Closing an energy window from both sides: the valence electrons of AlS⁺ at 2.90 Å

AlS⁺, with its nuclei 2.90 Å apart along z. We keep 8 electrons in 8 delocalized RHF/cc-pVDZ orbitals, named by their main parts, and freeze the other 20. Filled in the mean field: 1 = s(S), 2 = s(Al), 3 = px(S), 4 = py(S). Empty: 5 = pz(Al) − pz(S), 6 = px(Al), 7 = py(Al), 8 = pz(Al) + pz(S).

H = Σ h_pq E_pq + ½ Σ (pq|rs)(E_pq E_rs − δ_qr E_ps), where E_pq = a_p†a_q + b_p†b_q, and a and b annihilate up and down electrons. Our bounds are for this finite model, defined by these rounded integrals, with h_pq = h_qp, (pq|rs) = (qp|rs) = (rs|pq) and all others zero. Repulsion integrals under 10 were replaced by their mean field. All energies are in millihartree.
h11 = −3651, h22 = −2205, h33 = −3060, h44 = −3060, h55 = −2592, h66 = −1801, h77 = −1801, h88 = −2335, h12 = 110, h15 = −51, h18 = 162, h25 = −358, h28 = −30, h36 = 144, h47 = 144, h58 = 592
(11|11) = 518, (11|22) = 205, (11|33) = 468, (11|44) = 468, (11|55) = 348, (11|66) = 178, (11|77) = 178, (11|88) = 319, (22|22) = 357, (22|33) = 195, (22|44) = 195, (22|55) = 256, (22|66) = 314, (22|77) = 314, (22|88) = 276, (33|33) = 464, (33|44) = 413, (33|55) = 313, (33|66) = 174, (33|77) = 171, (33|88) = 288, (44|44) = 464, (44|55) = 313, (44|66) = 171, (44|77) = 174, (44|88) = 288, (55|55) = 306, (55|66) = 222, (55|77) = 222, (55|88) = 291, (66|66) = 310, (66|77) = 275, (66|88) = 238, (77|77) = 310, (77|88) = 238, (88|88) = 292
(12|12) = 13, (13|13) = 101, (14|14) = 101, (15|15) = 64, (18|18) = 45, (25|25) = 49, (26|26) = 63, (27|27) = 63, (28|28) = 42, (34|34) = 25, (35|35) = 16, (38|38) = 12, (45|45) = 16, (48|48) = 12, (56|56) = 10, (57|57) = 10, (58|58) = 100, (67|67) = 17, (68|68) = 12, (78|78) = 12
(11|12) = −33, (11|18) = −37, (11|25) = 74, (11|36) = −41, (11|47) = −41, (11|58) = −140, (22|12) = 23, (22|15) = 25, (22|25) = −21, (22|28) = 30, (22|36) = 15, (22|47) = 15, (22|58) = 55, (33|12) = −30, (33|18) = −29, (33|25) = 64, (33|36) = −40, (33|47) = −33, (33|58) = −117, (44|12) = −30, (44|18) = −29, (44|25) = 64, (44|36) = −33, (44|47) = −40, (44|58) = −117, (55|18) = −13, (55|25) = 26, (55|36) = −13, (55|47) = −13, (55|58) = −50, (66|12) = 19, (66|15) = 21, (66|25) = −25, (66|28) = 22, (66|36) = 17, (66|47) = 13, (66|58) = 49, (77|12) = 19, (77|15) = 21, (77|25) = −25, (77|28) = 22, (77|36) = 13, (77|47) = 17, (77|58) = 49, (88|15) = 15, (88|18) = −20, (88|25) = 19, (88|28) = 12, (88|58) = −27
(12|15) = 22, (12|28) = 11, (12|58) = 25, (13|16) = −14, (13|23) = −11, (13|26) = 12, (14|17) = −14, (14|24) = −11, (14|27) = 12, (15|18) = −46, (15|28) = 19, (15|58) = 19, (25|28) = 25, (25|58) = −50, (26|56) = −12, (27|57) = −12, (35|38) = −11, (36|58) = 22, (45|48) = −11, (47|58) = 22

We want a narrow window on the energy E of the lowest singlet. Is the lower bound or the trial state more at fault? The variational 2-RDM (two-electron reduced density matrix) lower bound, or bootstrap, is a semidefinite program. Its unknowns are the one- and two-body moments (expectation values), and it minimizes ⟨H⟩ under conditions that the true state meets. The moments that it finds, the minimizer, need not be those of any state. They can be taken real, and averaged over spin rotations and the changes of orbitals' signs that leave H unchanged. We start with the sum rules ⟨N⟩ = 8, ⟨E_pq N⟩ = 8⟨E_pq⟩ and ⟨S²⟩ = 0, and with ⟨O†O⟩ ≥ 0 for every O that removes two electrons (the P condition), adds two (Q) or moves one (G). At each step we try further conditions, going on to larger ones, up to a limit, if none gains much. We shortlist them by their results, and from that list keep the cheapest that gains at least three quarters as much as the best. We then try some larger trial states, and take the smallest that would gain more than that condition did. As if full CI were out of reach, we allow at most 1499 coefficients.

For orbital 1, say, α1 = a1†a1, β1 = b1†b1, α1′ = 1 − α1, n1 = E11, m1 = 2 − n1, q1 = n1 − 1, S1 is its spin, and z1, s1 and d1 project on zero, single and double occupation. A configuration lists the number of electrons in each orbital. The upper bound comes from a cheap configuration-interaction (CI) trial state, here CI in the configurations 22211000, 22210001, 21211001, 21212000, 20211020 and 20211200, at −14898.425. Its main configurations, with their weights rounded down, are 22211000 86.1%, 22210001 7.9%, 21211001 2.2%, 21212000 1.7%, 20211020 0.94%, 20211200 0.92%. We start from the minimizer's likeliest configuration, and add others, now and later, in order of their gains in perturbation theory. Numbers are computed in floating point unless they are called proved. Proved bounds are rounded outwards. Unproved energies and gains can be off by 1 in their last digit, as we round them so that they add up. Working uses the printed numbers, an expectation value given without working uses the unrounded moments, and a 0 may be a small number rounded.

Step 1. P, Q and G give −14935.462, which leaves a gap of 37.037. We show a few of the moments, rounded, in units of 10⁻⁴. We mostly pick ones that differ a lot from the trial state's, or that a test below depends on.
moment | meaning | trial state | minimizer
d6 | px(Al) doubly occupied | 92 | 277
m3 | holes in px(S) | 0 | 5882
m4 | holes in py(S) | 10000 | 5882
S3·S6 | spin correlation of px(S) and px(Al) | 0 | −445
S4·S5 | spin correlation of py(S) and orbital 5 | −6638 | −1882
E52 | an electron from s(Al) to orbital 5 | 630 | 1013
E85 | an electron from orbital 5 to orbital 8 | −2530 | −2441
Against the trial state, the minimizer changes the terms of H that move no electrons by +86.13. Among the others, it saves most on moving an electron from orbital 5 to orbital 8 (−18.19), then an electron from s(Al) to orbital 5 (−13.44), then an electron from px(S) to px(Al) (−9.38).

Erdahl's T1 condition is ⟨O†O + OO†⟩ ≥ 0 for any sum O of products of three annihilators. The three-body terms cancel. T2 is like T1, but for products of a creator followed by two annihilators. The negative eigenvalues of the whole T1 matrix, over spin orbitals, add up to −6040 in those units, with most weight on products of the orbitals 258 (11%), 256 (5%), 257 (5%) and 346 (5%). Those of T2 add up to −31982, led by 2†25 (3%), 6†36 (2%), 7†47 (2%) and 2†34 (2%).

To find the numbered tests, we scan thousands of simple inequalities at the minimizer, and pick a few that it breaks, favouring short ones with a large estimated gain.

(1) This tests the amplitude for moving an electron from px(S) to px(Al) with the T2 operators u = b6†a3a6 and v = b3†a3a6, writing (u,v) for ⟨u†v + vu†⟩.
(u,u) = ⟨α3α6β6′ + α3′α6′β6⟩ = ⟨½ n6 − d6 + ⅔ S3·S6⟩ = ½(928) − 277 + ⅔(−445) ≈ −110, which is already impossible
(v,v) = ⟨α3β3′α6 + α3′β3α6′⟩ = ⟨½ m3 − z3 + ⅔ S3·S6⟩ = ½(5882) − 482 + ⅔(−445) ≈ 2162
(u,v) = ⟨b6†b3α3′ − b6†b3α6⟩ = ⟨−½ E63n6 + ½ E63m3⟩ = −½(−146) + ½(−756) = −305
For O = 8u + v, (O,O) = 64(−110) + 2162 + 16(−305) = −9758, which is impossible. The trial state gives 0.

(2) W = 2 S3·S6 + S4·S6 vanishes unless px(Al) has an unpaired electron. If only orbital 3 has one too, W ≥ −3/2, and if only 4 has, W ≥ −¾. If both have, W is ¾ in the quartet and −¾ ± ½√3 in the doublets. So, rounding down, W ≥ −(13/8) s6.
⟨(13/8) s6 + 2 S3·S6 + S4·S6⟩ = (13/8)(374) + 2(−445) + (−26) ≈ −308, which is impossible. The trial state gives 0.

Braces limit O to some orbitals. Three sets in braces give the orbitals for each of O's three factors. Doublet or quartet limits O to that spin. We can ask that a few orbitals have a positive reduced density matrix, with only the electron numbers and spins that the other orbitals can complete. Its higher moments are new unknowns, shared with any other condition on those orbitals.
A condition's cost is its number of Lagrange multipliers: one for an equation or inequality, and r(r + 1)/2 for each spin block with r rows, which makes 6304 for P, Q and G. Its least eigenvalue is that of its matrix at the current minimizer, in the moments' units, with a row for each distinct product of operators. Its gain is the rise in the bound when we add it and solve again. A density matrix has a row for each allowed state. Higher moments are chosen to make the least eigenvalue as large as possible, even where kept conditions share them.
To search for good orbitals for a type of condition, we estimate the gains of many choices, solve with up to three of the most promising, and list the best. Other candidates may just take the orbitals of a numbered test. In all we solve with 12 conditions, and list 8.
condition | cost | least eigenvalue | gain
density matrix of {3,6} | 15 | −38 | 0.613
T1 on {2,5,8} | 37 | −83 | 0.098
T2 on {3,6} | 39 | −150 | 0.613
T2 on {3,6,7}†{6}{3,4} | 99 | −157 | 0.675
density matrix of {3,4,6} | 105 | −9.8 | 0.776
density matrix of {2,5,8} | 105 | −11 | 2.322
quartet T2 on {3,4,6,7} | 300 | −229 | 2.695
(2) for every choice of orbitals | 336 | – | 1.058
We keep the density matrix of {2,5,8}, and the gap falls to 34.715.

We can also lower the upper bound. The trial state has 7 coefficients, one for each spin-adapted configuration, and we try some with more.
trial state | coefficients | fall in energy
the same CI with 20211002 and 20212001 added | 9 | 7.019
the same CI with 20211002, 20212001, 20210021, 20210201, 22201010, 22111100, 21210002 and 11212001 added | 17 | 11.941
multireference CISD (up to two electrons moved from 22211000, 22210001 or 21211001) | 561 | 16.025
CISDT (up to three electrons moved from 22211000) | 845 | 16.167
We move to the same CI with 20211002 and 20212001 added, at −14905.444, and the gap falls to 27.696.

Step 2.
moment | meaning | trial state | minimizer
d6 | px(Al) doubly occupied | 85 | 289
m3 | holes in px(S) | 0 | 5420
S3·S6 | spin correlation of px(S) and px(Al) | 0 | −511
S4·S5 | spin correlation of py(S) and orbital 5 | −6533 | −2113
E52 | an electron from s(Al) to orbital 5 | 727 | 941

The negative eigenvalues of T1 add up to −4833, led by 256 (5%), 257 (5%), 226 (5%) and 227 (5%). Those of T2 add up to −26637, led by 6†36 (3%), 7†47 (3%), 2†23 (2%) and 2†24 (2%).

(3) The spin of px(Al) can't pair fully with px(S) and py(S) at once. They have spin j ≤ 1, and its product with a spin ½ is at least −(j + 1)/2. So S6·(S3 + S4) ≥ −s6.
⟨s6 + S3·S6 + S4·S6⟩ = 411 + (−511) + (−38) = −138, which is impossible. The trial state gives 0.

(4) The spin of px(S) can couple to px(Al) only while that holds one electron, and S3·S6 is −¾ in a singlet and ¼ in a triplet. So S3·S6 ≥ −¾ s6.
⟨¾ s6 + S3·S6⟩ = ¾(411) + (−511) ≈ −203, which is impossible. The trial state gives 0.

We solve with 12 conditions, and list 8.
condition | cost | least eigenvalue | gain
(3) alone | 1 | – | 0.255
density matrix of {3,6} | 15 | −46 | 0.744
(4) for every choice of orbitals | 56 | – | 1.099
(3) for every choice of orbitals | 168 | – | 0.590
T2 on {6,7}†{3,4}{6,7} | 172 | −188 | 1.792
quartet T2 on {3,4,6,7} | 300 | −236 | 2.596
doublet T1 on {2,5,6,7,8} | 820 | −137 | 1.218
T1 on {2,5,6,7,8} | 875 | −137 | 1.218
We keep quartet T2 on {3,4,6,7}, and the gap falls to 25.100.

trial state | coefficients | fall in energy
the same CI with 20210021 and 20210201 added | 11 | 2.482
CISD (up to two electrons moved from 22211000) | 261 | 6.508
multireference CISD (up to two electrons moved from 22211000 or 22210001) | 360 | 8.830
multireference CISD (up to two electrons moved from 22211000, 22210001 or 21211001) | 561 | 9.006
We move to CISD (up to two electrons moved from 22211000), at −14911.952, and the gap falls to 18.592.

Step 3.
moment | meaning | trial state | minimizer
m3 | holes in px(S) | 47 | 5516
z1 | s(S) empty | 6 | 46
m3n6 | holes in px(S) times electrons in px(Al) | 37 | 1136
S4·S5 | spin correlation of py(S) and orbital 5 | −6533 | −2131
E85 | an electron from orbital 5 to orbital 8 | −2198 | −2294
Against the trial state, the minimizer changes the terms of H that move no electrons by +60.33. Among the others, it saves most on moving an electron from orbital 5 to orbital 8 (−14.23), then an electron from s(Al) to orbital 5 (−11.73), then two electrons from py(S) and orbital 5 to py(Al) and orbital 8 (−6.04).

The negative eigenvalues of T1 add up to −4328, led by 258 (8%), 256 (6%), 257 (6%) and 345 (6%). Those of T2 add up to −19959, led by 2†34 (4%), 2†25 (3%), 5†26 (2%) and 5†27 (2%).

(5) An odd number of electrons in px(S), py(S) and px(Al) leaves a net spin. With Y = m3 + m4 − n6 − 1 and T = S3 + S4 + S6, Y + 2Tz is odd, so its square is at least 1, and averaging over rotations gives 3Y² + 4T² ≥ 3.
⟨Y²⟩ = ⟨1 − m3 − m4 + 3 n6 + 2 z3 + 2 z4 + 2 d6 + 2 m3m4 − 2 m3n6 − 2 m4n6⟩ = 10000 − 5516 − 5516 + 3(912) + 2(459) + 2(459) + 2(249) + 2(909) − 2(1136) − 2(483) = 2618
⟨T²⟩ = ⟨¾ s3 + ¾ s4 + ¾ s6 + 2 S3·S4 + 2 S3·S6 + 2 S4·S6⟩ = ¾(4597) + ¾(4597) + ¾(414) + 2(−589) + 2(−286) + 2(−23) = 5410
⟨3Y² + 4T² − 3⟩ = 3(2618) + 4(5410) − 30000 = −506, which is impossible. The trial state gives 1279. Mixing in 506/1785 ≈ 28% of the trial state would repair it, so alone it can close at most that much of the gap.

(6) This tests the amplitude for moving two electrons from s(S) and s(Al) to orbitals 5 and 8 with the T2 operators u = b1†a1a8, v = b1†a1a2 and w = b5†a1a2.
(u,u) = ⟨α1β1′α8 + α1′β1α8′⟩ = ⟨½ m1 − z1 + ⅔ S1·S8⟩ = 6
(v,v) = ⟨α1β1′α2 + α1′β1α2′⟩ = ⟨½ m1 − z1 + ⅔ S1·S2⟩ = 7
(w,w) = ⟨α1α2β5′ + α1′α2′β5⟩ = ⟨½ − ¼ m1 − ¼ m2 − ½ q5 + ¼ m1m2 + ¼ m1q5 + ¼ m2q5 + ⅓ S1·S2 + ⅓ S1·S5 + ⅓ S2·S5⟩ = 4752
(u,v) = ⟨−a8†a2α1′ + a8†a2β1′⟩ = ⟨⅙ E82m1 − ⅓ E81E12⟩ = 2
(u,w) = ⟨−a8†b5†b1a2⟩ = ⟨−⅓ E51E82 − ⅙ E81E52⟩ = 268
(v,w) = ⟨−b5†b1 + b5†b1α1′ + b5†b1α2′⟩ = ⟨−½ E51 + ½ E51m1 + ⅓ E51m2 − ⅙ E52E21⟩ = −110
For O = 15u − 7v − w, (O,O) = 225(6) + 49(7) + 4752 − 210(2) − 30(268) + 14(−110) = −3555, which is impossible. The trial state gives 2854.

We solve with 13 conditions, and list 9.
condition | cost | least eigenvalue | gain
(5) alone | 1 | – | 0.008
T2 on {1,5}†{1}{2,8} | 46 | −13 | 0.129
(5) for every choice of orbitals | 56 | – | 0.011
T2 on {6,7}†{3,4}{6,7} | 172 | −9.4 | 0.005
T2 on {2,3,5,8}†{4}{3,5,6} | 378 | −138 | 0.104
T1 on {2,5,6,7,8} | 875 | −154 | 1.194
density matrix of {1,2,5,8} | 945 | −1.6 | 2.505
T1 on {6,7}{2,4,5,6}{2,5,7,8} | 1126 | −157 | 1.153
doublet T1 on {5,6,7}{2,5,6,7}{2,4,6,7,8} | 1275 | −224 | 1.519
The last addition has cut the gain of T2 on {6,7}†{3,4}{6,7} from 1.792 to 0.005. We keep the density matrix of {1,2,5,8}, and the gap falls to 16.087.

trial state | coefficients | fall in energy
the same CI with 20210021, 20210201, 01212002, 20111120, 11220011, 20201210, 20202011 and 20112101 added | 272 | 2.395
multireference CISD (up to two electrons moved from 22211000, 22210001 or 21211001) | 561 | 2.498
CI with at most two singly occupied orbitals | 630 | −1.062
CISDT (up to three electrons moved from 22211000) | 845 | 2.640
We move to CISDT (up to three electrons moved from 22211000), at −14914.592, and the gap falls to 13.447.

Step 4.
moment | meaning | trial state | minimizer
m3 | holes in px(S) | 56 | 5795
m2m3 | holes in s(Al) times holes in px(S) | 16 | 1641
S3·S4 | spin correlation of px(S) and py(S) | 5 | −950
S4·S5 | spin correlation of py(S) and orbital 5 | −6462 | −2207
E85 | an electron from orbital 5 to orbital 8 | −2425 | −2569

The negative eigenvalues of T1 add up to −3536, led by 345 (9%), 256 (7%), 257 (7%) and 348 (7%). Those of T2 add up to −14639, led by 2†34 (5%), 2†25 (3%), 5†26 (2%) and 5†27 (2%).

(7) This tests the amplitude for moving two electrons from px(S) to s(Al) and orbital 5 with the T2 operators u = b2†a3a4, v = b3†a4a5 and w = b4†a3a5.
(u,u) = ⟨β2′α3α4 + β2α3′α4′⟩ = ⟨½ m2 − ¼ m2m3 − ¼ m2m4 + ¼ m3m4 + ⅓ S2·S3 + ⅓ S2·S4 + ⅓ S3·S4⟩ = 21
(v,v) = ⟨β3′α4α5 + β3α4′α5′⟩ = ⟨¼ m3 + ¼ m4 − ¼ m3m4 + ¼ m3q5 − ¼ m4q5 + ⅓ S3·S4 + ⅓ S3·S5 + ⅓ S4·S5⟩ = 766
(w,w) = ⟨α3β4′α5 + α3′β4α5′⟩ = ⟨¼ m3 + ¼ m4 − ¼ m3m4 − ¼ m3q5 + ¼ m4q5 + ⅓ S3·S4 + ⅓ S3·S5 + ⅓ S4·S5⟩ = 766
(u,v) = ⟨a5†b2†b3a3⟩ = ⟨½ E23E53⟩ = 208
(u,w) = ⟨−a5†b2†b4a4⟩ = ⟨−½ E24E54⟩ = −208
(v,w) = ⟨−a4†b4†b3a3⟩ = ⟨−½ E43²⟩ = −216
For O = 5u − v + w, (O,O) = 25(21) + 766 + 766 − 10(208) + 10(−208) − 2(−216) = −1671, which is impossible. The trial state gives 7129.

We solve with 11 conditions, and list 7.
condition | cost | least eigenvalue | gain
(7) with any coefficients | 6 | −62 | 0.039
T1 on {2,5,6,7,8} | 875 | −160 | 1.270
density matrix of {2,3,4,5} | 945 | −4.0 | 1.010
T2 on {2,3,4,5}†{4,5}{3,5,6} | 1200 | −145 | 0.233
doublet T1 on {5,6,7}{2,5,6,7}{2,4,6,7,8} | 1275 | −213 | 1.533
doublet T1 on {5,6,7}{2,4,5,6}{2,5,6,7,8} | 1540 | −214 | 1.554
T1 on {2,5,6}{2,4,6,7}{5,6,7,8} | 1675 | −216 | 1.563
We keep T1 on {2,5,6,7,8}, and the gap falls to 12.177.

trial state | coefficients | fall in energy
the same CI with 20012201, 00211022 and 00211202 added | 848 | 0.020
the same CI with 20012201, 00211022, 00211202, 00212201, 00212021, 10210022, 20102111 and 10210202 added | 854 | 0.040
CISDTQ (up to four electrons moved from 22211000) | 1455 | 0.070
The condition gained more, so the trial state stays.

Step 5.
moment | meaning | trial state | minimizer
d6 | px(Al) doubly occupied | 132 | 229
m3 | holes in px(S) | 56 | 5573
S3·S6 | spin correlation of px(S) and px(Al) | −32 | −281
S4·S5 | spin correlation of py(S) and orbital 5 | −6462 | −2268
E85 | an electron from orbital 5 to orbital 8 | −2425 | −2427
Against the trial state, the minimizer changes the terms of H that move no electrons by +50.06. Among the others, it saves most on moving an electron from orbital 5 to orbital 8 (−15.36), then an electron from s(Al) to orbital 5 (−9.78), then two electrons from py(S) and orbital 5 to py(Al) and orbital 8 (−4.79).

The negative eigenvalues of T1 add up to −2245, led by 345 (12%), 336 (7%), 447 (7%) and 358 (4%). Those of T2 add up to −11314, led by 2†25 (4%), 2†34 (3%), 5†26 (3%) and 5†27 (3%).

(8) This tests the amplitude for moving an electron from px(S) to px(Al) with the T2 operators u = b6†a3a6, v = b8†a2a6 and w = b3†a3a6.
(u,u) = ⟨α3α6β6′ + α3′α6′β6⟩ = ⟨½ n6 − d6 + ⅔ S3·S6⟩ = 20
(v,v) = ⟨α2α6β8′ + α2′α6′β8⟩ = ⟨½ n6 − ¼ m2n6 + ¼ m2n8 − ¼ n6n8 + ⅓ S2·S6 + ⅓ S2·S8 + ⅓ S6·S8⟩ = 371
(w,w) = ⟨α3β3′α6 + α3′β3α6′⟩ = ⟨½ m3 − z3 + ⅔ S3·S6⟩ = 2224
(u,v) = ⟨−a3†b8†b6a2⟩ = ⟨−⅓ E32E86 − ⅙ E82E36⟩ = 51
(u,w) = ⟨b6†b3α3′ − b6†b3α6⟩ = ⟨−½ E63n6 + ½ E63m3⟩ = −180
(v,w) = ⟨−a3†b8†b3a2⟩ = ⟨⅙ E82m3 − ⅓ E83E32⟩ = 283
For O = 11u − 2v + w, (O,O) = 121(20) + 4(371) + 2224 − 44(51) + 22(−180) − 4(283) = −1208, which is impossible. The trial state gives 660. So alone it can close at most 1208/1868 ≈ 65% of the gap.

T2′ extends T2 by letting each of its two squares add its own single annihilators, on any of the same orbitals, to O.
We solve with 23 conditions, and list 9. From a long list like this one we also drop some at random, but never the best of all.
condition | cost | least eigenvalue | gain
(8) alone | 1 | – | 0.010
T2 on {3,6,8}†{6}{2,3} | 99 | −10 | 0.013
density matrix of {2,5,6,8} | 945 | −1.4 | 0.912
T1 on {2,5,6}{2,4,6,7}{5,6,7,8} | 1675 | −65 | 0.307
doublet T1 on {2,6,7,8}{5,6,7,8}{2,4,5,7,8} | 2016 | −71 | 0.385
T2 on {4,5,6,7,8}†{1,6,7}{2,3,4} | 5130 | −51 | 0.276
T1 on {2,3,4,5,6,7,8} | 6958 | −196 | 1.425
quartet T2 on {2,3,4,6,7,8}†{2,4,5,6,7,8}{3,4,5,6,7,8} | 8001 | −88 | 0.867
T2′ on {2,5,6,7,8} | 10455 | −168 | 2.843
We keep T2′ on {2,5,6,7,8}, and the gap falls to 9.334.

trial state | coefficients | fall in energy
the same CI with 20012201, 00211022 and 00211202 added | 848 | 0.020
the same CI with 20012201, 00211022, 00211202, 00212201, 00212021, 10210022, 20102111 and 10210202 added | 854 | 0.040
CISDTQ (up to four electrons moved from 22211000) | 1455 | 0.070
The condition gained more, so the trial state stays.

Step 6.
moment | meaning | trial state | minimizer
m3 | holes in px(S) | 56 | 6279
S3·S5 | spin correlation of px(S) and orbital 5 | −3 | −2299
S4·S5 | spin correlation of py(S) and orbital 5 | −6462 | −2299
E52 | an electron from s(Al) to orbital 5 | 933 | 907
E85 | an electron from orbital 5 to orbital 8 | −2425 | −3058

The negative eigenvalues of T1 add up to −1107, led by 336 (10%), 447 (10%), 345 (9%) and 258 (4%). Those of T2 add up to −4648, led by 6†36 (4%), 7†47 (4%), 2†34 (4%) and 8†36 (2%).

condition | cost | least eigenvalue | gain
density matrices of {2,3,6,8} and {3,4,6,7} | 1890 | −1.6 | 1.031
T1 on {2,3,4,5,6,7,8} | 6958 | −114 | 0.286
quartet T2 on {2,3,4,5,6,7,8} | 10878 | −89 | 0.531
doublet T1 | 14196 | −117 | 0.466
all of T1 | 15792 | −117 | 0.543
T2 on {2,3,5,6,7,8}†{3,5,6,7,8}{2,3,4,5,6,8} | 42240 | −58 | 0.320
We keep the density matrices of {2,3,6,8} and {3,4,6,7}, and the gap falls to 8.303.

trial state | coefficients | fall in energy
the same CI with 20012201, 00211022 and 00211202 added | 848 | 0.020
the same CI with 20012201, 00211022, 00211202, 00212201, 00212021, 10210022, 20102111 and 10210202 added | 854 | 0.040
CISDTQ (up to four electrons moved from 22211000) | 1455 | 0.070
The condition gained more, so the trial state stays.

We stop here, at our limit of six steps.

These six additions cost 14570. Leaving out each addition in turn would lose 0.000, 0.000, 2.450, 0.000, 2.820 and 1.031. So T1 on {2,5,6,7,8}, for one, could now be dropped. For comparison, with the last trial state, P, Q and G would leave 15.641 with all of T1 at a cost of 15792, or 3.067 with all of T2′ at a cost of 164856.

For the conditions that we kept, the Lagrange multipliers write H as a constant plus terms with nonnegative expectation values (a sum-of-squares certificate, too long to print). Rounding them and the trial state, checking in exact arithmetic and rounding the result outwards proves −14922.896 ≤ E ≤ −14914.591.
Evaluating the certificate in the trial state shows where the remaining gap is, rounded so as to add up: 0.903 in P, 0.924 in Q, 4.481 in G, 0.037 in the density matrix of {2,5,8}, 0.564 in the density matrix of {1,2,5,8}, 0.002 in T1 on {2,5,6,7,8}, 0.670 in T2′ on {2,5,6,7,8} and 0.722 in the density matrices of {2,3,6,8} and {3,4,6,7}. The other condition has under 0.001. Full CI, which is affordable here, gives −14914.663, so 0.071 of the gap is the trial state's own error.